Borromean windows of AAABC and its parts, in soft-core wells

Particles move in the three-dimensional continuum at zero total momentum, with H = Σkᵢpᵢ² + gΣxᵢⱼ v(rᵢⱼ), p = −i∇ and v(r) = 4 exp(−(r/0.3)²) − exp(−r²). Here k = ħ²/2m is 1 for A, 1/5 for B and 1/3 for C, and x is 0 for AA, 1 for AB, 1.1 for AC and 0 for BC. Like particles are bosons. For AAB, AAC, ABC, AAAB, AAAC, AABC and AAABC, numbered as written, bound the critical g above which H has negative spectrum. Which can be bound while none of their parts is?

Bounds are rounded outwards (lower ones down, upper ones up), which can only narrow a proved window. The table's ratios come from the printed bounds, and are also rounded outwards.

Counting nodes at zero energy shows that p² + gv first binds at g₀ ∈ [3.2572, 3.2573]. So a pair binds at g₀(kᵢ + kⱼ)/x, which is in [3.908, 3.909] for AB and [3.948, 3.949] for AC.
If the kinetic energy T is at least Σaᵢⱼpᵢⱼ², with each pᵢⱼ conjugate to rᵢⱼ, then H ≥ 0 for g ≤ g₀ min(a/x). The naive shares (kᵢ + kⱼ)/(number of bodies − 1) drop each pair's overall motion, and Hall and Post's (kᵢ + kⱼ)(mᵢ + mⱼ)/Σm do not. Better still, take a simplex with squared edges Dᵢⱼ, put (Dⱼₗ − Dᵢₗ)/2Dᵢⱼ of each spectator's pₗ into pᵢⱼ, match T whenever pᵢ = −pⱼ and the rest vanish, and tune D until a is nearly proportional to x. Shares and their equations are exact rationals, used unrounded, and decimals of a/x are rounded down. In the other direction, a trial state has negative energy above g = ⟨T⟩/⟨−Σxv⟩.

AAB. For AB, the naive a/x = 3/5 gives 1.954, and Hall and Post's 36/35 gives 3.350. Edges D₁₂ = 64 and D₁₃ = 35 give p₁₂ = (p₁ − p₂)/2 and p₁₃ = (p₁ − p₃)/2 − (29/70)p₂. Matching needs
a₁₂ + (2048/1225) a₁₃ = 2
(1/4) a₁₂ + (1234/1225) a₁₃ = 6/5
so T = (26/1805) p₁₂² + (1715/1444) (p₁₃² + p₂₃²). Now a/x ≥ 1.187, and nothing binds up to 3.866.

AAC. For AC, the naive a/x = 20/33 gives 1.974, and Hall and Post's 32/33 gives 3.158. Edges D₁₂ = 61 and D₁₃ = 35 give p₁₂ = (p₁ − p₂)/2 and p₁₃ = (p₁ − p₃)/2 − (13/35)p₂. Matching needs
a₁₂ + 1.5188 a₁₃ ≈ 2
(1/4) a₁₂ + 1.0165 a₁₃ ≈ 1.333
so T ≈ 0.01260 p₁₂² + 1.309 (p₁₃² + p₂₃²). Now a/x ≥ 1.189, and nothing binds up to 3.872.

ABC. For AB and AC, the naive a/x = (3/5, 20/33) gives 1.954, and Hall and Post's (4/5, 0.5387) gives only 1.754. Edges D₁₂ = 22, D₁₃ = 25 and D₂₃ = 24 give p₁₂ = (p₁ − p₂)/2 − (1/44)p₃, p₁₃ = (p₁ − p₃)/2 + (1/25)p₂ and p₂₃ = (p₂ − p₃)/2 + (1/16)p₁. Matching needs
a₁₂ + 0.2116 a₁₃ + 0.1914 a₂₃ ≈ 1.2
0.2732 a₁₂ + a₁₃ + 0.3164 a₂₃ ≈ 1.333
0.2278 a₁₂ + 0.2916 a₁₃ + a₂₃ ≈ 0.5333
so T ≈ 0.9742 p₁₂² + 1.067 p₁₃² + 0.0002750 p₂₃². Now a/x ≥ (0.9741, 0.9700), and nothing binds up to 3.159.

AAAB. For AB, the naive a/x = 2/5 gives 1.302, and Hall and Post's 9/10 gives 2.931. Edges D₁₂ = 79 and D₁₄ = 43 give p₁₂ = (p₁ − p₂)/2 and p₁₄ = (p₁ − p₄)/2 − (18/43)(p₂ + p₃). Matching needs
(3/2) a₁₂ + 1.6877 a₁₄ ≈ 2
(1/2) a₁₂ + 1.0133 a₁₄ ≈ 1.2
so T ≈ 0.00192 (p₁₂² + p₁₃² + p₂₃²) + 1.183 (p₁₄² + p₂₄² + p₃₄²). Now a/x ≥ 1.183, and nothing binds up to 3.853.

AAAC. For AC, the naive a/x = 0.4040 gives 1.315, and Hall and Post's 0.8080 gives 2.631. Edges D₁₂ = 65 and D₁₄ = 37 give p₁₂ = (p₁ − p₂)/2 and p₁₄ = (p₁ − p₄)/2 − (14/37)(p₂ + p₃). Matching needs
(3/2) a₁₂ + 1.5431 a₁₄ ≈ 2
(1/2) a₁₂ + 1.0296 a₁₄ ≈ 1.333
so T ≈ 0.002205 (p₁₂² + p₁₃² + p₂₃²) + 1.294 (p₁₄² + p₂₄² + p₃₄²). Now a/x ≥ 1.176, and nothing binds up to 3.830.

AABC. For AB and AC, the naive a/x = (2/5, 0.4040) gives 1.302, and Hall and Post's (18/25, 16/33) gives 1.579. Edges D₁₂ = 134, D₁₃ = 85, D₁₄ = 92 and D₃₄ = 69 give p₁₂ = (p₁ − p₂)/2, p₁₃ = (p₁ − p₃)/2 − (49/170)p₂ − (23/170)p₄, p₁₄ = (p₁ − p₄)/2 − (21/92)p₂ − (2/23)p₃ and p₃₄ = (p₃ − p₄)/2 + (7/138)(p₁ + p₂). Matching needs
a₁₂ + 1.2426 a₁₃ + 1.0607 a₁₄ ≈ 2
(1/4) a₁₂ + 1.0448 a₁₃ + 0.3645 a₁₄ + 0.2018 a₃₄ ≈ 1.2
(1/4) a₁₂ + 0.4270 a₁₃ + 1.0738 a₁₄ + 0.3033 a₃₄ ≈ 1.333
0.2660 a₁₃ + 0.3412 a₁₄ + a₃₄ ≈ 0.5333
so T ≈ 0.003221 p₁₂² + 0.8298 (p₁₃² + p₂₃²) + 0.9104 (p₁₄² + p₂₄²) + 0.001960 p₃₄². Now a/x ≥ (0.8297, 0.8276), and nothing binds up to 2.695.

AAABC. For AB and AC, the naive a/x = (3/10, 10/33) gives 0.977, and Hall and Post's (0.6545, 0.4407) gives 1.435. Edges D₁₂ = 169, D₁₄ = 104, D₁₅ = 111 and D₄₅ = 71 give p₁₂ = (p₁ − p₂)/2, p₁₄ = (p₁ − p₄)/2 − (5/16)(p₂ + p₃) − (5/26)p₅, p₁₅ = (p₁ − p₅)/2 − (29/111)(p₂ + p₃) − (11/74)p₄ and p₄₅ = (p₄ − p₅)/2 + (7/142)(p₁ + p₂ + p₃). Matching needs
(3/2) a₁₂ + 1.3203 a₁₄ + 1.1590 a₁₅ ≈ 2
(1/2) a₁₂ + 1.0703 a₁₄ + 0.4461 a₁₅ + 0.2031 a₄₅ ≈ 1.2
(1/2) a₁₂ + 0.5082 a₁₄ + 1.1140 a₁₅ + 0.3017 a₄₅ ≈ 1.333
0.2840 a₁₄ + 0.3703 a₁₅ + a₄₅ ≈ 0.5333
so T ≈ 0.008476 (p₁₂² + p₁₃² + p₂₃²) + 0.7651 (p₁₄² + p₂₄² + p₃₄²) + 0.8430 (p₁₅² + p₂₅² + p₃₅²) + 0.003814 p₄₅². Now a/x ≥ (0.7651, 0.7663), and nothing binds up to 2.492.

Sums of correlated Gaussians (their number and time in brackets) give upper bounds. A cluster also has negative spectrum once any part of it does, which gives the better upper bound 3.909 for AAB (from AB), 3.949 for AAC (from AC), 3.909 for AAAB (from AB) and 3.949 for AAAC (from AC). The last column is the critical g relative to the g at which one of the cluster's pairs first binds, so it is at most 1.
cluster | critical g ≥ | ≤, small basis | ≤, large basis | ratio
AAB | 3.866 | 3.928 (8, 0.1 s) | 3.913 (32, 1.2 s) | [0.988, 1.000]
AAC | 3.872 | 4.024 (8, 0.1 s) | 3.952 (32, 1.2 s) | [0.980, 1.000]
ABC | 3.159 | 3.711 (8, 0.09 s) | 3.631 (32, 0.6 s) | [0.808, 0.930]
AAAB | 3.853 | 3.947 (6, 0.2 s) | 3.917 (28, 3.9 s) | [0.985, 1.000]
AAAC | 3.830 | 4.094 (6, 0.1 s) | 3.953 (28, 2.4 s) | [0.969, 1.000]
AABC | 2.695 | 3.294 (10, 0.2 s) | 3.262 (48, 2.5 s) | [0.689, 0.835]
AAABC | 2.492 | 3.128 (6, 0.2 s) | 3.063 (28, 3.9 s) | [0.637, 0.784]
For AAB no window below the pair's 3.908 is proved. For AAC no window below the pair's 3.948 is proved. ABC is bound with no bound part for 3.631 < g ≤ 3.908. For AAAB no window below the pair's 3.908 is proved. For AAAC no window below the pair's 3.948 is proved. AABC has negative spectrum before any pair does, but ABC is only excluded up to 3.159, so which of them binds first is undecided. AAABC has negative spectrum before any pair does, but AABC is only excluded up to 2.695, so which of them binds first is undecided.